Raising a lower bound with dressed operators: the out-of-plane π electrons of the molecule C=C=C=C[SiH3] with its C3–C4–Si–H9 dihedral at 90°

The molecule C₄H₆Si (SMILES C=C=C=C[SiH3], with its heavy atoms numbered from the left), turned about its C4–Si bond so that the dihedral C3–C4–Si–H9 is 90° (from 0°). Bond lengths in Å: C1–C2, C3–C4 1.31. We keep 4 electrons in 4 delocalized RHF/6-31G orbitals, named by their main parts, and freeze the other 40. Filled in the mean field: 1 = p(C1) + p(C2) + p(C3) + p(C4), 2 = p(C1) + p(C2) − p(C3) − p(C4). Empty: 3 = p(C1) − p(C2) − p(C3) + p(C4), 4 = p(C1) − p(C2) + p(C3) − p(C4).

Let a_p and b_p remove an up and a down electron from orbital p, and E_pq = a_p†a_q + b_p†b_q. Then H = Σ h_pq E_pq + ½ Σ (pq|rs) (E_pq E_rs − δ_qr E_ps) is defined by these rounded integrals, with h_pq = h_qp and (pq|rs) = (qp|rs) = (rs|pq). Any others are set to zero. That can drop small repulsion integrals, apart from their mean field, which we add to h. With that and the rounding, this H is only a model of the active space. Energies are in millihartree.
h11 = −1371, h22 = −1178, h33 = −1023, h44 = −867, h12 = −3, h13 = 108, h14 = 1, h23 = 6, h24 = 78, h34 = 2
(11|11) = 367, (11|22) = 317, (11|33) = 336, (11|44) = 389, (22|22) = 320, (22|33) = 329, (22|44) = 334, (33|33) = 354, (33|44) = 360, (44|44) = 431
(12|12) = 109, (13|13) = 78, (14|14) = 69, (23|23) = 95, (24|24) = 67, (34|34) = 121
(11|13) = −55, (11|23) = −4, (11|24) = −52, (11|34) = −4, (22|12) = 3, (22|13) = 8, (22|14) = −3, (22|24) = 2, (22|34) = 2, (33|12) = 4, (33|23) = 3, (33|34) = 3, (44|12) = 2, (44|13) = −63, (44|23) = −3, (44|24) = −62, (44|34) = −3
(12|13) = −3, (12|14) = −25, (12|23) = 69, (12|24) = −5, (12|34) = 110, (13|14) = −2, (13|23) = 2, (13|24) = 69, (14|23) = 40, (14|34) = −29, (23|34) = 70, (24|34) = −2

E₀ is the lowest energy of this finite-basis H for N↑ = 2 up and N↓ = 2 down electrons. Write u_p = a_p†a_p and d_p = b_p†b_p for the occupations. ⟨H⟩ is linear in the moments, the expectation values of normal-ordered products, which make up the reduced density matrices (RDMs). As H is real, we can take the state to be real, so that a product and its adjoint have the same moment. We also average every state over exchanging up and down, so that ⟨d1⟩ = ⟨u1⟩ and so on. Minimizing ⟨H⟩ over all values of the moments that meet a chosen set of necessary conditions is a semidefinite program, and gives a lower bound (the variational 2-RDM method, or bootstrap).

The N-representability conditions that we impose are:
- Sum rules: ⟨(N↑ − 2)X⟩ = ⟨(N↓ − 2)X⟩ = 0, where X is 1, a_p†a_q or b_p†b_q.
- The square O†O has ⟨O†O⟩ ≥ 0 for every real combination O of the operators in a chosen basis, so that their moment matrix ⟨A†B⟩ is positive semidefinite. It has a block for each way of changing N↑ and N↓, up to exchanging them: a†a (with b†b and 1), a†b, aa, ba, a†a†, a†b†, a and a†. Complete blocks give the P (pair), Q (hole pair) and G (particle–hole) conditions.

For a cubic operator O, the three-body terms cancel in the anticommutator {O†, O} = O†O + OO†, which we take as its square. So ⟨{O†, O}⟩ ≥ 0 is one more condition on the same moments (Erdahl). Cubic operators in the basis get blocks of their own, with entries ⟨{A†, B}⟩. The blocks are a†aa (with b†ba) and b†aa, which if complete give the T2 condition, and aaa and baa, which give T1.

This H is small enough to diagonalize, so we do that first. To make a trial state, we take the main kets of the exact lowest state, and optimize and round their amplitudes. This trial state, which we don't normalize, gives an upper bound. In its kets, pq creates the singlet pair a_p†b_q† + a_q†b_p†, and pp creates a_p†b_p†.
ψ = 500|11 22⟩ − 109|11 33⟩ + 50|12 34⟩ − 40|22 33⟩ − 35|22 44⟩ − 23|11 44⟩ + 18|14 23⟩ + 16|33 44⟩ − 3|13 22⟩ − 3|13 44⟩ + 3|24 33⟩
Its energy is U ≈ −3417.124, and its correlation energy, counted from its first ket, is 56. The orbitals hold 1.95, 1.88, 0.13 and 0.04 electrons. By the gap we mean U minus the lower bound, and by a gain or loss a rise or fall of the lower bound. We also use E₀ to judge our progress and decide when to stop.

We start with every linear and quadratic operator in the basis. The bound is then −3418.890.

The solver's cost grows with the size of the moment matrix, so here we add dressed operators: fixed combinations of up to 7 terms, each of which takes only one row. To find candidates, we take the matrix that each cubic block would have if it were complete, as 1 − θ times its value at the minimizer plus θ times its value in ψ. We search it for small submatrices with a negative eigenvalue, and round the lowest eigenvectors of the most promising. There are three ways to use each: imposing only its own square, adding it to the basis as one operator, so that it can mix with the others in its block, and adding each of its terms separately. Each way includes the one before. At each step we try each candidate as one operator, and keep the one that gains most. Afterwards we compare the three ways for the winner and a random sample of the others. Choices are made before rounding, and ties or very near ties are broken arbitrarily. Gains, losses and computed bounds follow from the rounded gaps, so a very small gain or loss shows as zero. Moments, matrix entries, weights and other diagnostics are each rounded from unrounded values, so they can disagree in the last digits, or show as zero when small. Numbers are computed in floating point unless they are called proved. Proved bounds are rounded outwards, and the windows between them come from the printed numbers, as do percentages. By the minimizer we mean the optimal moments, taken near their analytic centre if they aren't unique.

The dual solution is a certificate: it writes ⟨H⟩ as the bound plus nonnegative terms, such as weighted squares. A term's slack is its value in ψ, so the slacks add up to the gap and show where the bound, or ψ, falls short. In a tight certificate, an operator's square can therefore have a large weight only if the operator nearly annihilates ψ. A certificate's split into squares isn't unique, so squares that we quote in different places can come from different splits. If a square averages to −v at the minimizer, forcing it up to zero should raise the bound by about kv²/2, where k is its stiffness. A new operator often gains more than that, since it allows other squares too. One extra solve gives the stiffness of every square: 1/k = gᵀ(∇²Φ)⁻¹g, where g is the gradient of that average with respect to the independent moments, and Φ = −μ Σ log det is the interior-point solver's barrier, summed over the blocks and scalar inequalities, at the central path's point with μ = gap/200.

Step 1. The gap is 1.766. We try 16 candidates, and show 5.
Slack in each block or other part of the certificate, leaving out any that rounds to zero: a†a 0.65, a†b 0.26, aa 0.10, ba 0.46, a†a† 0.09, a†b† 0.21.
Terms with most slack, taking at most one from each block: the square of b4a1 + b1a4 − 0.48 b4a3 − 0.48 b3a4 + … with weight 109 has 0.31; the square of a2†a3 + b2†b3 + 0.92 a3†a4 + 0.92 b3†b4 + … with weight 91 has 0.30.
The minimizer has ⟨u4d4⟩ = 0.013 (0.007 in ψ). For A = b4†a4a3 and B = b1†a3a1,
⟨{A†, A}⟩ = ⟨u4⟩ + ⟨u3u4⟩ − ⟨u3d4⟩ − ⟨u4d4⟩ = 0.0012
⟨{A†, B}⟩ = ⟨a1†b4†b1a4⟩ = −0.0043, ⟨{B†, B}⟩ = ⟨u1⟩ + ⟨u1u3⟩ − ⟨u1d1⟩ − ⟨u1d3⟩ = 0.0036
So O = A + 0.8B has ⟨{O†, O}⟩ = −0.0034, against 0.00046 in ψ.
θ | O | ⟨{O†, O}⟩ | in ψ | k | kv²/2 | gain from its square | as one operator | as separate terms
0 | b1†b2a3 − 0.8 b1†b4a1 + 0.7 b1†b3a2 + 0.5 b2†b3a1 + 0.2 a2†a3a1 + 0.2 b4†b3a3 | −0.0085 | 0.0031 | 10000 | 0.36 | 0.323 | 0.323 | 0.352
0.7 | b3†b1a4 + 0.6 b3†b4a1 + 0.2 b4†b1a3 − 0.1 a4†a3a1 − 0.06 a1†a4a3 − 0.04 b1†b4a3 | −0.0048 | 0.00018 | 44000 | 0.51 | 0.523 | 0.523 | 0.553
0.7 | b3†b1a4 − 0.8 b3†b2a3 + 0.5 b3†b4a1 + 0.4 b4†b1a3 − 0.1 a1†a4a3 | −0.0058 | 0.00082 | 11000 | 0.19 | 0.201 | 0.201 | 0.274
0 | b4†a4a3 + 0.8 b1†a3a1 | −0.0034 | 0.00046 | 38000 | 0.22 | 0.209 | 0.209 | 0.230
0 | b4a3a1 + 0.9 b3a2a1 − 0.8 b3a3a2 + 0.6 b2a3a1 + 0.4 b4a4a2 + 0.1 b1a2a1 | −0.010 | 0.0002 | 9700 | 0.49 | 0.492 | 0.492 | 0.709
We keep b3†b1a4 + 0.6 b3†b4a1 + 0.2 b4†b1a3 − 0.1 a4†a3a1 − 0.06 a1†a4a3 − 0.04 b1†b4a3. To see why b3†b4a1 and b1†b4a3 go together, note that (b3†b4a1)†|22 33⟩ = −(b1†b4a3)†|11 22⟩. These kets have amplitudes −40 and 500 in ψ, so they cancel in the adjoint of b3†b4a1 − 0.08 b1†b4a3. Its square averages to 0.0093 in ψ, against 0.015 for b3†b4a1 alone.

Step 2. The gap is 1.243. We try 10 candidates, and show 4.
The minimizer has ⟨u4d4⟩ = 0.012 (0.007 in ψ). For A = b4†a4a2 and B = b3†a3a2,
⟨{A†, A}⟩ = ⟨u4⟩ + ⟨u2u4⟩ − ⟨u2d4⟩ − ⟨u4d4⟩ = 0.0039
⟨{A†, B}⟩ = −⟨a3†b4†b3a4⟩ = −0.0113, ⟨{B†, B}⟩ = ⟨u3⟩ + ⟨u2u3⟩ − ⟨u2d3⟩ − ⟨u3d3⟩ = 0.017
So O = A + 0.6B has ⟨{O†, O}⟩ = −0.0035, against 0.00005 in ψ.
θ | O | ⟨{O†, O}⟩ | in ψ | k | kv²/2 | gain from its square | as one operator | as separate terms
0 | b4†a4a2 − 0.6 b1†a3a2 + 0.6 b3†a3a2 − 0.3 b2†a3a1 | −0.0054 | 0.00025 | 25000 | 0.36 | 0.310 | 0.310 | 0.330
0 | b4†a4a2 + 0.6 b3†a3a2 | −0.0035 | 0.00005 | 33000 | 0.20 | 0.200 | 0.200 | 0.202
0 | b4a3a1 + 0.6 b1a4a1 − 0.6 b3a4a1 − 0.3 b2a4a2 | −0.0054 | 0.00025 | 25000 | 0.36 | 0.310 | 0.310 | 0.330
0.7 | b4a3a1 − 0.6 b3a4a1 + 0.5 b1a4a1 − 0.2 b2a4a2 | −0.0049 | 0.00009 | 29000 | 0.35 | 0.294 | 0.294 | 0.330
We keep b4†a4a2 − 0.6 b1†a3a2 + 0.6 b3†a3a2 − 0.3 b2†a3a1. Since b1†a3a2 puts an electron into the nearly full orbital 1, and its adjoint puts an electron into the nearly full orbital 2, both nearly annihilate ψ, and its square averages to only 0.0078 there.

Step 3. The gap is 0.933. We try 16 candidates, and show 6.
Slack by part: a†a 0.43, a†b 0.10, aa 0.01, ba 0.16, a†a† 0.01, a†b† 0.15, a†aa 0.04, b†aa 0.03.
Terms with most slack: the square of a3†a4 + b3†b4 + 0.94 a2†a3 + 0.94 b2†b3 + … with weight 93 has 0.21; the square of b4a4 + 0.45 b3a3 − 0.21 b4a2 − 0.21 b2a4 + … with weight 223 has 0.09.
The minimizer has ⟨u3d3⟩ = 0.0531 (0.0503 in ψ) and ⟨a2†b3†b2a3⟩ = −0.0050 (−0.0042 in ψ; coefficient 190 in ⟨H⟩, counting every term with this moment). For A = b3†a3a1, B = b2†a2a1 and C = b4†a3a2,
⟨{A†, A}⟩ = ⟨u3⟩ + ⟨u1u3⟩ − ⟨u1d3⟩ − ⟨u3d3⟩ = 0.0077
⟨{A†, B}⟩ = −⟨a2†b3†b2a3⟩ = 0.0050, ⟨{B†, B}⟩ = ⟨u2⟩ + ⟨u1u2⟩ − ⟨u1d2⟩ − ⟨u2d2⟩ = 0.0022
⟨{A†, C}⟩ = −⟨a1†b4†b3a2⟩ = 0.0090, ⟨{B†, C}⟩ = ⟨a1†b4†b2a3⟩ = 0.0045, ⟨{C†, C}⟩ = ⟨u4⟩ + ⟨u2u3⟩ − ⟨u2d4⟩ − ⟨u3d4⟩ = 0.010
So O = A − 0.9B − 0.4C has ⟨{O†, O}⟩ = −0.0019, against 0.00017 in ψ.
θ | O | ⟨{O†, O}⟩ | in ψ | k | kv²/2 | gain from its square | as one operator | as separate terms
0 | b4†b2a3 + 0.8 b4†b1a4 + 0.5 b2†b1a2 − 0.4 b3†b1a3 + 0.3 a4†a3a2 + 0.3 b4†b3a2 − 0.04 a2†a4a3 | −0.0033 | 0.00067 | 25000 | 0.14 | 0.134 | 0.136 | 0.162
0 | b4†b1a4 + 0.9 b4†b2a3 + 0.4 a4†a3a2 + 0.4 b2†b1a2 | −0.0023 | 0.00083 | 17000 | 0.045 | 0.053 | 0.053 | 0.055
0 | b3†a3a1 − 0.9 b2†a2a1 − 0.4 b4†a3a2 | −0.0019 | 0.00017 | 26000 | 0.047 | 0.071 | 0.072 | 0.107
0 | b3†a3a1 − 0.7 b2†a2a1 − 0.6 b2†a4a1 − 0.5 b4†a3a2 − 0.3 b1†a4a2 | −0.0026 | 0.00069 | 38000 | 0.13 | 0.127 | 0.129 | 0.183
0 | b2a3a2 + 0.9 b3a4a2 + 0.5 b4a4a1 − 0.4 b1a3a1 − 0.04 b2a2a1 | −0.0029 | 0.00058 | 11000 | 0.046 | 0.048 | 0.048 | 0.050
0 | b3a4a2 + 0.7 b2a4a3 + 0.6 b2a3a2 + 0.5 b4a4a1 − 0.3 b1a3a1 | −0.0026 | 0.00069 | 38000 | 0.13 | 0.127 | 0.127 | 0.178
We keep b4†b2a3 + 0.8 b4†b1a4 + 0.5 b2†b1a2 − 0.4 b3†b1a3 + 0.3 a4†a3a2 + 0.3 b4†b3a2 − 0.04 a2†a4a3. Since b4†b3a2 takes an electron from the nearly empty orbital 3, and its adjoint takes an electron from the nearly empty orbital 4, both nearly annihilate ψ, and its square averages to only 0.015 there.

Step 4. The gap is 0.797. We try 13 candidates, and show 5.
The minimizer has ⟨a2†b3†b4a3⟩ = −0.0011 (0.0000 in ψ; coefficient 280 in ⟨H⟩) and ⟨u3d3⟩ = 0.0528 (0.0503 in ψ). For A = b2†a4a1, B = b3†a3a1, C = b2†a3a2 and D = b3†a4a2,
⟨{A†, A}⟩ = ⟨u2⟩ + ⟨u1u4⟩ − ⟨u1d2⟩ − ⟨u2d4⟩ = 0.0083
⟨{A†, B}⟩ = −⟨a2†b3†b4a3⟩ = 0.0011, ⟨{B†, B}⟩ = ⟨u3⟩ + ⟨u1u3⟩ − ⟨u1d3⟩ − ⟨u3d3⟩ = 0.0077
⟨{A†, C}⟩ = ⟨a1†a4†a3a2⟩ = −0.0119, ⟨{B†, C}⟩ = −⟨a1†b2†b3a2⟩ = 0.0005, ⟨{C†, C}⟩ = ⟨u2⟩ + ⟨u2u3⟩ − ⟨u2d2⟩ − ⟨u2d3⟩ = 0.0171
⟨{A†, D}⟩ = −⟨a1†b3†b2a2⟩ = 0.0016, ⟨{B†, D}⟩ = ⟨a1†a3†a4a2⟩ = −0.0182, ⟨{C†, D}⟩ = −⟨a2†b4†b3a3⟩ = 0.0006, ⟨{D†, D}⟩ = ⟨u3⟩ + ⟨u2u4⟩ − ⟨u2d3⟩ − ⟨u3d4⟩ = 0.051
So O = A − 0.8B + 0.7C − 0.3D has ⟨{O†, O}⟩ = −0.0027, against 0.0010 in ψ.
θ | O | ⟨{O†, O}⟩ | in ψ | k | kv²/2 | gain from its square | as one operator | as separate terms
0 | b2†a4a1 − 0.7 b3†a3a1 + 0.4 b1†a4a2 + 0.4 b4†a3a2 − 0.04 b2†a4a3 | −0.0026 | 0.00053 | 13000 | 0.044 | 0.043 | 0.044 | 0.047
0 | b2†a4a1 − 0.8 b3†a3a1 + 0.7 b2†a3a2 − 0.3 b3†a4a2 | −0.0027 | 0.0010 | 20000 | 0.073 | 0.061 | 0.061 | 0.067
0 | b1a4a1 − 0.75 b2a4a2 − 0.1 b3a4a3 | −0.0013 | 0.00029 | 14000 | 0.012 | 0.013 | 0.013 | 0.022
0.7 | b2a3a2 + 0.7 b3a4a2 − 0.4 b1a3a1 + 0.4 b4a4a1 − 0.03 b2a2a1 − 0.02 b4a4a3 | −0.0030 | 0.00013 | 15000 | 0.068 | 0.060 | 0.060 | 0.067
0.7 | b2a3a2 + 0.8 b3a4a2 − 0.5 b4a3a2 − 0.3 b1a3a1 + 0.3 b2a4a1 | −0.0028 | 0.00025 | 13000 | 0.051 | 0.045 | 0.045 | 0.052
We keep b2†a4a1 − 0.8 b3†a3a1 + 0.7 b2†a3a2 − 0.3 b3†a4a2.

Step 5. The gap is 0.736. We try 13 candidates, and show 5.
The minimizer has ⟨u3⟩ = 0.0665 (0.0645 in ψ). For A = b3a3a1, B = b4a3a2 and C = b2a2a1,
⟨{A†, A}⟩ = 1 − ⟨u1⟩ − 2⟨u3⟩ + ⟨u1u3⟩ + ⟨u1d3⟩ + ⟨u3d3⟩ = 0.0490
⟨{A†, B}⟩ = ⟨a1†b3†b4a2⟩ = −0.0266, ⟨{B†, B}⟩ = 1 − ⟨u2⟩ − ⟨u3⟩ − ⟨u4⟩ + ⟨u2u3⟩ + ⟨u2d4⟩ + ⟨u3d4⟩ = 0.0167
⟨{A†, C}⟩ = ⟨a2†b2†b3a3⟩ = −0.2049, ⟨{B†, C}⟩ = −⟨a1†b2†b4a3⟩ = 0.092, ⟨{C†, C}⟩ = 1 − ⟨u1⟩ − 2⟨u2⟩ + ⟨u1u2⟩ + ⟨u1d2⟩ + ⟨u2d2⟩ = 0.914
So O = A + 0.7B + 0.15C has ⟨{O†, O}⟩ = −0.0016, against 0.00005 in ψ.
θ | O | ⟨{O†, O}⟩ | in ψ | k | kv²/2 | gain from its square | as one operator | as separate terms
0 | b1†b4a1 − b2†b3a1 + 0.4 b2†b1a3 + 0.4 b3†b4a3 − 0.15 a3†a2a1 − 0.06 b3†b1a2 | −0.0023 | 0.00013 | 4900 | 0.013 | 0.008 | 0.023 | 0.033
0 | b2†a3a2 − 0.7 b4†a4a3 − 0.4 b1†a4a2 − 0.2 b2†a4a1 + 0.05 b4†a2a1 | −0.0018 | 0.00004 | 12000 | 0.019 | 0.016 | 0.022 | 0.067
0 | b3†a4a2 − 0.7 b4†a4a1 − 0.15 b2†a4a3 | −0.0017 | 0.00005 | 25000 | 0.036 | 0.024 | 0.091 | 0.135
0 | b2a4a1 − 0.7 b4a2a1 + 0.4 b1a3a1 − 0.2 b2a3a2 + 0.05 b4a4a3 | −0.0018 | 0.00004 | 12000 | 0.019 | 0.016 | 0.016 | 0.035
0 | b3a3a1 + 0.7 b4a3a2 + 0.15 b2a2a1 | −0.0016 | 0.00005 | 25000 | 0.032 | 0.024 | 0.024 | 0.026
We keep b3†a4a2 − 0.7 b4†a4a1 − 0.15 b2†a4a3. Note that (b3†a4a2)†|11 33⟩ = −(b2†a4a3)†|11 22⟩. These kets have amplitudes −109 and 500 in ψ, so they cancel in the adjoint of b3†a4a2 − 0.22 b2†a4a3. Its square averages to 0.0036 in ψ, against 0.048 for b3†a4a2 alone.

Step 6. The gap is 0.645. We try 14 candidates, and show 6.
The off-diagonal moments that lower the minimizer's energy most, relative to ψ, are ⟨a1†b2†b3a4⟩ = −0.064 (−0.060 in ψ; coefficient 160 in ⟨H⟩), ⟨a1†b4†b3a2⟩ = −0.0088 (−0.0074 in ψ; coefficient 440 in ⟨H⟩), ⟨a1†b1†b3a3⟩ = −0.078 (−0.075 in ψ; coefficient 156 in ⟨H⟩) and ⟨a2†b2†b3a3⟩ = −0.2045 (−0.2015 in ψ; coefficient 190 in ⟨H⟩).
The minimizer has ⟨u3⟩ = 0.0665 (0.0645 in ψ) and ⟨a1†b4†b3a2⟩ = −0.0088 (−0.0074 in ψ; coefficient 440 in ⟨H⟩). For A = b2a3a1, B = b1a4a1, C = b4a3a1 and D = b3a4a1,
⟨{A†, A}⟩ = 1 − ⟨u1⟩ − ⟨u2⟩ − ⟨u3⟩ + ⟨u1u3⟩ + ⟨u1d2⟩ + ⟨u2d3⟩ = 0.0083
⟨{A†, B}⟩ = ⟨a1†b4†b3a2⟩ = −0.00879, ⟨{B†, B}⟩ = 1 − 2⟨u1⟩ − ⟨u4⟩ + ⟨u1u4⟩ + ⟨u1d1⟩ + ⟨u1d4⟩ = 0.0084
⟨{A†, C}⟩ = −⟨a2†a4⟩ + ⟨d1a2†a4⟩ + ⟨d3a2†a4⟩ = 0.0003, ⟨{B†, C}⟩ = ⟨a1†b4†b3a4⟩ = 0.0001, ⟨{C†, C}⟩ = 1 − ⟨u1⟩ − ⟨u3⟩ − ⟨u4⟩ + ⟨u1u3⟩ + ⟨u1d4⟩ + ⟨u3d4⟩ = 0.0084
⟨{A†, D}⟩ = ⟨a2†b3†b4a3⟩ = −0.0006, ⟨{B†, D}⟩ = −⟨a1†a3⟩ + ⟨d1a1†a3⟩ + ⟨d4a1†a3⟩ = 0.0001, ⟨{C†, D}⟩ = ⟨a3†b4†b3a4⟩ = 0.0125, ⟨{D†, D}⟩ = 1 − ⟨u1⟩ − ⟨u3⟩ − ⟨u4⟩ + ⟨u1u4⟩ + ⟨u1d3⟩ + ⟨u3d4⟩ = 0.0183
So O = A + B − 0.8C + 0.5D has ⟨{O†, O}⟩ = −0.0021, against 0.00038 in ψ.
θ | O | ⟨{O†, O}⟩ | in ψ | k | kv²/2 | gain from its square | as one operator | as separate terms
0.7 | b2†b3a2 + 0.64 b1†b3a1 + 0.16 a1†a4a2 + 0.1 b1†b2a4 − 0.024 b4†b1a2 + 0.016 b4†b2a1 | −0.00043 | 0.000086 | 19000 | 0.002 | 0.002 | 0.003 | 0.007
0 | b1†a3a2 − 0.7 b2†a4a2 + 0.03 b3†a2a1 | −0.0010 | 0.00006 | 28000 | 0.014 | 0.012 | 0.031 | 0.056
0 | b3†a3a1 − 0.6 b4†a3a2 − 0.5 b4†a4a3 − 0.3 b2†a4a1 + 0.2 b3†a4a2 | −0.0016 | 0.00004 | 27000 | 0.035 | 0.049 | 0.068 | 0.135
0 | b1a4a1 + 0.7 b2a3a1 + 0.03 b3a4a3 | −0.0010 | 0.00006 | 28000 | 0.014 | 0.012 | 0.012 | 0.014
0.7 | b3a4a2 + 0.8 b4a4a1 − 0.03 b2a2a1 | −0.0011 | 0.00005 | 25000 | 0.015 | 0.019 | 0.019 | 0.019
0 | b2a3a1 + b1a4a1 − 0.8 b4a3a1 + 0.5 b3a4a1 | −0.0021 | 0.00038 | 13000 | 0.029 | 0.032 | 0.032 | 0.038
We keep b3†a3a1 − 0.6 b4†a3a2 − 0.5 b4†a4a3 − 0.3 b2†a4a1 + 0.2 b3†a4a2.

Step 7. The gap is 0.577. We try 16 candidates, and show 6.
Slack by part: a†a 0.21, a†b 0.06, ba 0.05, a†b† 0.07, a†aa 0.10, b†aa 0.09.
The minimizer has ⟨a1†b2†b1a2⟩ = 0.0131 (0.0117 in ψ; coefficient 218 in ⟨H⟩). For A = b1†a3a1, B = b2†a2a1, C = b2†a3a2 and D = b3†a3a1,
⟨{A†, A}⟩ = ⟨u1⟩ + ⟨u1u3⟩ − ⟨u1d1⟩ − ⟨u1d3⟩ = 0.0084
⟨{A†, B}⟩ = −⟨a1†b2†b3a2⟩ = 0.0005, ⟨{B†, B}⟩ = ⟨u2⟩ + ⟨u1u2⟩ − ⟨u1d2⟩ − ⟨u2d2⟩ = 0.0019
⟨{A†, C}⟩ = −⟨a1†b2†b1a2⟩ = −0.0131, ⟨{B†, C}⟩ = −⟨u2a1†a3⟩ + ⟨d2a1†a3⟩ = 0.0004, ⟨{C†, C}⟩ = ⟨u2⟩ + ⟨u2u3⟩ − ⟨u2d2⟩ − ⟨u2d3⟩ = 0.0184
⟨{A†, D}⟩ = ⟨a1†a3⟩ − ⟨d1a1†a3⟩ − ⟨d3a1†a3⟩ = 0, ⟨{B†, D}⟩ = −⟨a2†b3†b2a3⟩ = 0.0048, ⟨{C†, D}⟩ = −⟨a1†b2†b3a2⟩ = 0.0005, ⟨{D†, D}⟩ = ⟨u3⟩ + ⟨u1u3⟩ − ⟨u1d3⟩ − ⟨u3d3⟩ = 0.009
So O = A − 0.9B + 0.7C + 0.4D has ⟨{O†, O}⟩ = −0.0025, against 0.00020 in ψ.
θ | O | ⟨{O†, O}⟩ | in ψ | k | kv²/2 | gain from its square | as one operator | as separate terms
0 | b2†b4a2 + 0.8 b1†b4a1 − 0.7 b1†b3a2 − 0.7 b1†b2a3 − 0.2 a1†a3a2 − 0.2 b3†b4a3 | −0.0023 | 0.0012 | 6100 | 0.016 | 0.017 | 0.024 | 0.035
0 | b2†a4a2 − b3†a4a3 − 0.8 b3†a3a2 + 0.4 b1†a4a1 + 0.3 b4†a3a1 − 0.07 b1†a4a3 | −0.0035 | 0.00033 | 6200 | 0.038 | 0.072 | 0.076 | 0.113
0.7 | b2†a4a2 − b3†a4a3 − 0.8 b3†a3a2 + 0.3 b1†a4a1 + 0.3 b4†a3a1 − 0.07 b1†a4a3 | −0.0033 | 0.00008 | 6400 | 0.035 | 0.072 | 0.083 | 0.113
0.7 | b1†a3a1 + 0.7 b2†a3a2 − 0.1 b2†a2a1 | −0.0010 | 0.00008 | 13000 | 0.007 | 0.006 | 0.032 | 0.086
0 | b1†a3a1 − 0.9 b2†a2a1 + 0.7 b2†a3a2 + 0.4 b3†a3a1 | −0.0025 | 0.00020 | 8400 | 0.026 | 0.024 | 0.025 | 0.091
0.7 | b3a2a1 + b2a3a1 + 0.8 b3a4a1 − 0.3 b1a3a2 + 0.3 b4a4a2 + 0.07 b1a2a1 | −0.0033 | 0.00008 | 6400 | 0.035 | 0.072 | 0.072 | 0.080
We keep b2†a4a2 − b3†a4a3 − 0.8 b3†a3a2 + 0.3 b1†a4a1 + 0.3 b4†a3a1 − 0.07 b1†a4a3. Note that (b3†a3a2)†|12 34⟩ = −(b1†a4a3)†|11 22⟩. These kets have amplitudes 50 and 500 in ψ, so they cancel in the adjoint of b3†a3a2 + 0.1 b1†a4a3. Its square averages to 0.0086 in ψ, against 0.018 for b3†a3a2 alone.

Step 8. The gap is 0.494. We try 12 candidates, and show 5.
The minimizer has ⟨u4d4⟩ = 0.0080 (0.0074 in ψ) and ⟨a1†a4†a3a2⟩ = −0.0126 (−0.0115 in ψ; coefficient 164 in ⟨H⟩). For A = b4†a4a3, B = b2†a3a2 and C = b2†a4a1,
⟨{A†, A}⟩ = ⟨u4⟩ + ⟨u3u4⟩ − ⟨u3d4⟩ − ⟨u4d4⟩ = 0.00168
⟨{A†, B}⟩ = ⟨a2†b4†b2a4⟩ = 0.00626, ⟨{B†, B}⟩ = ⟨u2⟩ + ⟨u2u3⟩ − ⟨u2d2⟩ − ⟨u2d3⟩ = 0.0187
⟨{A†, C}⟩ = −⟨a1†b4†b2a3⟩ = −0.0039, ⟨{B†, C}⟩ = ⟨a1†a4†a3a2⟩ = −0.0126, ⟨{C†, C}⟩ = ⟨u2⟩ + ⟨u1u4⟩ − ⟨u1d2⟩ − ⟨u2d4⟩ = 0.0084
So O = A − 0.6B − 0.4C has ⟨{O†, O}⟩ = −0.00068, against 0.000093 in ψ.
θ | O | ⟨{O†, O}⟩ | in ψ | k | kv²/2 | gain from its square | as one operator | as separate terms
0 | b2†b4a1 − 0.8 b1†b3a1 + 0.5 b2†b1a4 + 0.4 b4†b3a4 − 0.03 a4†a2a1 + 0.02 b4†b1a2 | −0.00080 | 0.00034 | 21000 | 0.007 | 0.007 | 0.011 | 0.015
0 | b2†b4a1 − 0.8 b1†b3a1 + 0.5 b2†b1a4 + 0.3 b4†b3a4 − 0.03 a4†a2a1 | −0.00056 | 0.00061 | 21000 | 0.003 | 0.003 | 0.008 | 0.011
0 | b4†a4a3 − 0.6 b2†a3a2 − 0.4 b2†a4a1 | −0.00068 | 0.000093 | 170000 | 0.039 | 0.040 | 0.072 | 0.123
0 | b1a4a1 − 0.4 b1a4a3 + 0.3 b1a3a2 − 0.3 b2a4a2 − 0.2 b3a3a2 | −0.00079 | 0.00023 | 76000 | 0.024 | 0.021 | 0.021 | 0.059
0.7 | b1a4a1 − 0.4 b1a4a3 − 0.3 b2a4a2 + 0.2 b1a3a2 − 0.2 b3a3a2 | −0.00088 | 0.000014 | 97000 | 0.038 | 0.043 | 0.043 | 0.059
We keep b4†a4a3 − 0.6 b2†a3a2 − 0.4 b2†a4a1.

Step 9. The gap is 0.422. We try 12 candidates, and show 4.
Slack by part: a†a 0.146, a†b 0.048, ba 0.053, a†b† 0.060, a†aa 0.061, b†aa 0.054.
Terms with most slack: the square of a3†a4 + b3†b4 + 0.75 a1†a2 + 0.75 b1†b2 + … with weight 35 has 0.06; the square of a1†b4 + 0.38 a2†b3 + 0.24 a1†b2 − 0.21 a3†b4 + … with weight 164 has 0.042; the square of a1†b2† + a2†b1† + 0.38 a2†b2† + 0.32 a2†b3† + … with weight 94 has 0.039.
The minimizer has ⟨u3⟩ = 0.0655 (0.0645 in ψ). For A = b2a3a2, B = b1a4a2, C = b1a3a1 and D = b2a4a1,
⟨{A†, A}⟩ = 1 − 2⟨u2⟩ − ⟨u3⟩ + ⟨u2u3⟩ + ⟨u2d2⟩ + ⟨u2d3⟩ = 0.00813
⟨{A†, B}⟩ = ⟨a1†b4†b3a2⟩ = −0.0085, ⟨{B†, B}⟩ = 1 − ⟨u1⟩ − ⟨u2⟩ − ⟨u4⟩ + ⟨u1d2⟩ + ⟨u1d4⟩ + ⟨u2u4⟩ = 0.0082
⟨{A†, C}⟩ = ⟨a1†b1†b2a2⟩ = 0.0205, ⟨{B†, C}⟩ = ⟨a1†a3†a4a2⟩ = −0.0174, ⟨{C†, C}⟩ = 1 − 2⟨u1⟩ − ⟨u3⟩ + ⟨u1u3⟩ + ⟨u1d1⟩ + ⟨u1d3⟩ = 0.049
⟨{A†, D}⟩ = ⟨a1†a4†a3a2⟩ = −0.0126, ⟨{B†, D}⟩ = ⟨a1†b2†b1a2⟩ = 0.0122, ⟨{C†, D}⟩ = ⟨a1†b3†b4a2⟩ = −0.027, ⟨{D†, D}⟩ = 1 − ⟨u1⟩ − ⟨u2⟩ − ⟨u4⟩ + ⟨u1u4⟩ + ⟨u1d2⟩ + ⟨u2d4⟩ = 0.019
So O = A + 0.3B − 0.2C + 0.2D has ⟨{O†, O}⟩ = −0.0010, against 0.00013 in ψ.
θ | O | ⟨{O†, O}⟩ | in ψ | k | kv²/2 | gain from its square | as one operator | as separate terms
0 | b2†a4a1 − 0.3 b1†a3a1 + 0.2 b1†a4a2 + 0.2 b2†a3a2 | −0.0011 | 0.00013 | 120000 | 0.073 | 0.048 | 0.056 | 0.145
0.7 | b2†a4a1 − 0.5 b1†a3a1 + 0.2 b1†a4a2 | −0.0010 | 0.00008 | 140000 | 0.070 | 0.051 | 0.060 | 0.105
0 | b1†a3a2 + 0.8 b4†a4a2 − 0.7 b3†a4a1 + 0.4 b2†a3a1 | −0.0012 | 0.00040 | 49000 | 0.035 | 0.036 | 0.041 | 0.080
0 | b2a3a2 + 0.3 b1a4a2 − 0.2 b1a3a1 + 0.2 b2a4a1 | −0.0010 | 0.00013 | 120000 | 0.060 | 0.048 | 0.048 | 0.077
We keep b2†a4a1 − 0.5 b1†a3a1 + 0.2 b1†a4a2.

Step 10. The gap is 0.362. We try 14 candidates, and show 6.
The minimizer has ⟨a1†b2†b1a2⟩ = 0.0124 (0.0117 in ψ; coefficient 218 in ⟨H⟩) and ⟨u2d3⟩ = 0.0123 (0.0109 in ψ). For A = b1†a3a1 and B = b2†a3a2,
⟨{A†, A}⟩ = ⟨u1⟩ + ⟨u1u3⟩ − ⟨u1d1⟩ − ⟨u1d3⟩ = 0.0073
⟨{A†, B}⟩ = −⟨a1†b2†b1a2⟩ = −0.0124, ⟨{B†, B}⟩ = ⟨u2⟩ + ⟨u2u3⟩ − ⟨u2d2⟩ − ⟨u2d3⟩ = 0.0180
So O = A + 0.7B has ⟨{O†, O}⟩ = −0.0012, against 0.00008 in ψ.
θ | O | ⟨{O†, O}⟩ | in ψ | k | kv²/2 | gain from its square | as one operator | as separate terms
0 | b1†b2a1 − 0.63 d1a2 + 0.4 b3†b4a1 + 0.38 d2a2 + 0.27 u1a2 + 0.2 a4†a3a1 + 0.07 b2†b3a3 | −0.0016 | 0.00072 | 11000 | 0.014 | 0.015 | 0.019 | 0.031
0 | b1†b2a1 + 0.6 b3†b4a1 + 0.56 d2a2 − 0.54 d1a2 + 0.2 a4†a3a1 + 0.1 b2†b3a3 | −0.0011 | 0.0011 | 13000 | 0.008 | 0.010 | 0.022 | 0.031
0.7 | b1†b4a1 + 0.64 b2†b4a2 + 0.56 a2†a3a1 + 0.36 b2†b1a3 + 0.08 b3†b2a1 − 0.055 b3†b1a2 | −0.00075 | 0.00014 | 37000 | 0.010 | 0.013 | 0.016 | 0.017
0 | b1†a3a1 + 0.7 b2†a3a2 | −0.0012 | 0.00008 | 37000 | 0.027 | 0.025 | 0.054 | 0.064
0.7 | b1†a3a1 + 0.6 b2†a3a2 | −0.0011 | 0.00004 | 45000 | 0.027 | 0.024 | 0.053 | 0.064
0.7 | b1a4a2 − 0.6 b2a4a1 + 0.2 b3a4a2 − 0.17 b4a3a2 | −0.0013 | 0.00004 | 36000 | 0.030 | 0.025 | 0.025 | 0.027
We keep b1†a3a1 + 0.7 b2†a3a2.

Step 11. The gap is 0.308. We try 8 candidates, and show 5.
Slack by part: a†a 0.089, a†b 0.035, ba 0.035, a†b† 0.055, a†aa 0.048, b†aa 0.046.
The minimizer has ⟨a2†b3†b2a3⟩ = −0.0048 (−0.0042 in ψ; coefficient 190 in ⟨H⟩) and ⟨u3d3⟩ = 0.0509 (0.0503 in ψ). For A = b3†a4a3 and B = b2†a4a2,
⟨{A†, A}⟩ = ⟨u3⟩ + ⟨u3u4⟩ − ⟨u3d3⟩ − ⟨u3d4⟩ = 0.00261
⟨{A†, B}⟩ = −⟨a2†b3†b2a3⟩ = 0.00480, ⟨{B†, B}⟩ = ⟨u2⟩ + ⟨u2u4⟩ − ⟨u2d2⟩ − ⟨u2d4⟩ = 0.0079
So O = A − 0.6B has ⟨{O†, O}⟩ = −0.00031, against 0.000076 in ψ.
θ | O | ⟨{O†, O}⟩ | in ψ | k | kv²/2 | gain from its square | as one operator | as separate terms
0.7 | b3†b2a4 + 0.8 b4†b2a3 − 0.57 a3†a4a2 + 0.5 b4†b3a2 − 0.18 a2†a4a3 + 0.1 b2†b3a4 | −0.0013 | 0.00012 | 43000 | 0.036 | 0.034 | 0.036 | 0.048
0 | b3†a4a3 + 0.7 b1†a2a1 − 0.6 b2†a4a2 − 0.6 b3†a3a2 − 0.3 b3†a4a1 + 0.1 b4†a3a1 | −0.0011 | 0.00005 | 12000 | 0.007 | 0.007 | 0.028 | 0.086
0 | b3†a4a3 − 0.6 b2†a4a2 | −0.00031 | 0.000076 | 120000 | 0.006 | 0.009 | 0.019 | 0.024
0 | b3a2a1 + 0.7 b1a4a3 + 0.6 b2a3a1 − 0.6 b3a4a1 − 0.3 b3a3a2 − 0.1 b4a4a2 | −0.0011 | 0.00005 | 12000 | 0.007 | 0.007 | 0.007 | 0.017
0 | b2a4a3 + 0.6 b3a4a2 | −0.00044 | 0.000043 | 170000 | 0.016 | 0.020 | 0.020 | 0.020
We keep b3†b2a4 + 0.8 b4†b2a3 − 0.57 a3†a4a2 + 0.5 b4†b3a2 − 0.18 a2†a4a3 + 0.1 b2†b3a4. Note that (a3†a4a2)†|11 33⟩ = −(b2†b3a4)†|11 22⟩. These kets have amplitudes −109 and 500 in ψ, so they cancel in the adjoint of a3†a4a2 − 0.22 b2†b3a4. Its square averages to 0.011 in ψ, against 0.055 for a3†a4a2 alone.

Step 12. The gap is 0.272. We try 11 candidates, and show 5.
Terms with most slack: the square of a1†b2† + a2†b1† + 0.23 a2†b3† + 0.23 a3†b2† + … with weight 134 has 0.035; the square of b4†a4a3 − 0.79 b2†a4a1 + 0.61 b1†a3a1 − 0.34 b2†a3a2 + … with weight 149 has 0.030; the square of a2†a4 + b2†b4 + 0.48 a1†a3 + 0.48 b1†b3 + … with weight 88 has 0.029.
The minimizer has ⟨a1†b4†b1a4⟩ = −0.0051 (−0.0042 in ψ; coefficient 138 in ⟨H⟩). For A = b4a2a1 and B = b1a4a2,
⟨{A†, A}⟩ = 1 − ⟨u1⟩ − ⟨u2⟩ − ⟨u4⟩ + ⟨u1u2⟩ + ⟨u1d4⟩ + ⟨u2d4⟩ = 0.00310
⟨{A†, B}⟩ = −⟨a1†b4†b1a4⟩ = 0.00508, ⟨{B†, B}⟩ = 1 − ⟨u1⟩ − ⟨u2⟩ − ⟨u4⟩ + ⟨u1d2⟩ + ⟨u1d4⟩ + ⟨u2u4⟩ = 0.00765
So O = A − 0.6B has ⟨{O†, O}⟩ = −0.00024, against 0.000043 in ψ.
θ | O | ⟨{O†, O}⟩ | in ψ | k | kv²/2 | gain from its square | as one operator | as separate terms
0 | b4†a4a3 − 0.4 b2†a3a2 | −0.00015 | 0.000041 | 1700000 | 0.019 | 0.014 | 0.062 | 0.072
0.7 | b1†a2a1 + b4†a4a2 + 0.3 b3†a3a2 − 0.15 b2†a4a2 − 0.02 b3†a2a1 | −0.00044 | 0.000015 | 240000 | 0.023 | 0.023 | 0.029 | 0.072
0 | b4a2a1 − 0.6 b1a4a2 | −0.00024 | 0.000043 | 1900000 | 0.055 | 0.033 | 0.033 | 0.033
0 | b1a4a3 − 0.6 b4a3a1 + 0.5 b2a3a1 + 0.4 b3a2a1 − 0.1 b4a3a2 + 0.1 b2a4a2 | −0.00050 | 0.00023 | 75000 | 0.009 | 0.011 | 0.011 | 0.018
0.7 | b4a3a1 − b1a4a3 − 0.3 b3a4a1 − 0.15 b2a3a1 + 0.02 b3a4a3 | −0.00044 | 0.000015 | 240000 | 0.023 | 0.023 | 0.023 | 0.035
We keep b4†a4a3 − 0.4 b2†a3a2.

Step 13. The gap is 0.210. We try 10 candidates, and show 5.
Slack by part: a†a 0.060, a†b 0.017, ba 0.037, a†b† 0.048, a†aa 0.007, b†aa 0.041.
θ | O | ⟨{O†, O}⟩ | in ψ | k | kv²/2 | gain from its square | as one operator | as separate terms
0 | b1†a3a2 − 0.5 b4†a4a2 − 0.4 b1†a2a1 − 0.4 b3†a4a1 − 0.4 b3†a3a2 − 0.4 b3†a4a3 + 0.3 b2†a3a1 | −0.00044 | 0.00010 | 89000 | 0.009 | 0.009 | 0.017 | 0.043
0 | b2†a2a1 + b3†a3a1 + b4†a4a1 | −0.00035 | 0 | 27000 | 0.002 | 0.001 | 0.003 | 0.031
0.7 | b1†a3a2 − 0.6 b4†a4a2 − 0.5 b3†a3a2 − 0.4 b1†a2a1 − 0.4 b3†a4a1 − 0.4 b3†a4a3 + 0.3 b2†a3a1 | −0.00049 | 0.000048 | 81000 | 0.010 | 0.010 | 0.020 | 0.043
0 | b3†a3a1 + 0.8 b4†a4a3 + 0.6 b4†a4a1 + 0.5 b1†a3a1 | −0.00023 | 0.00010 | 180000 | 0.005 | 0.004 | 0.008 | 0.024
0.7 | b1a4a1 + 0.6 b4a3a1 − 0.5 b3a4a1 − 0.4 b3a2a1 − 0.4 b3a3a2 − 0.4 b1a4a3 − 0.3 b2a4a2 | −0.00049 | 0.000048 | 81000 | 0.010 | 0.010 | 0.010 | 0.016
We keep b1†a3a2 − 0.6 b4†a4a2 − 0.5 b3†a3a2 − 0.4 b1†a2a1 − 0.4 b3†a4a1 − 0.4 b3†a4a3 + 0.3 b2†a3a1.

With 13 dressed operators, the bound is −3417.314 and the gap is 0.190. We stop here to keep the program small. The operators' squares alone would leave a gap of 0.523, and their separate terms (37 operators) would leave 0.089.
For comparison, a greedy search with up to 13 plain operators picks these, with the gap after each: b1†a2a1, b1†a4a3, b3†a4a1, b4†a3a1 and b4†a4a2 → 1.056; b3†a3a2 → 0.806; b2†a4a2 and b3†a4a3 → 0.480; b1†a3a2 → 0.418; b2†a3a1 → 0.322; b3†a2a1 → 0.248; b2†a3a2 and b4†a4a3 → 0.149.

Completing every cubic block would leave a gap of 0.034.

The sum-of-squares certificate for the conditions that we chose, rounded to rational numbers and verified in exact arithmetic, proves E₀ ≥ −3417.314. These are some of its main squares:
weight | operator | slack
290 | b4a4 + 0.3 b3a3 − 0.17 b4a2 − 0.17 b2a4 + … | 0.008
225 | a1†b1† + 0.7 a2†b2† + 0.23 a3†b3† + 0.1 a4†b4† + … | 0.006
156 | a1†b2† + a2†b1† + 0.17 a3†b4† + 0.17 a4†b3† + … | 0.028
103 | b4a3 + b3a4 + 0.17 b2a1 + 0.17 b1a2 + … | 0.013
93 | a1†b4 + 0.29 a2†b3 − 0.24 a3†b4 + 0.2 a1†b2 + … | 0.021
85 | a2†a4 + b2†b4 + 0.55 a1†a3 + 0.55 b1†b3 + … | 0.016
Note that a2†b2†|11 33⟩ = a3†b3†|11 22⟩. These kets have amplitudes −109 and 500 in ψ, so they cancel in a2†b2† + 0.22 a3†b3†. Its square averages to 0.0024 in ψ, against 0.046 for a2†b2† alone.

With the trial state, we have proved −3417.314 ≤ E₀ ≤ −3417.123, a window of 0.191, or 0.34% of ψ's correlation energy. Our earlier diagonalization gave E₀ ≈ −3417.157, so the lower bound is off by 0.157 and the upper by 0.034.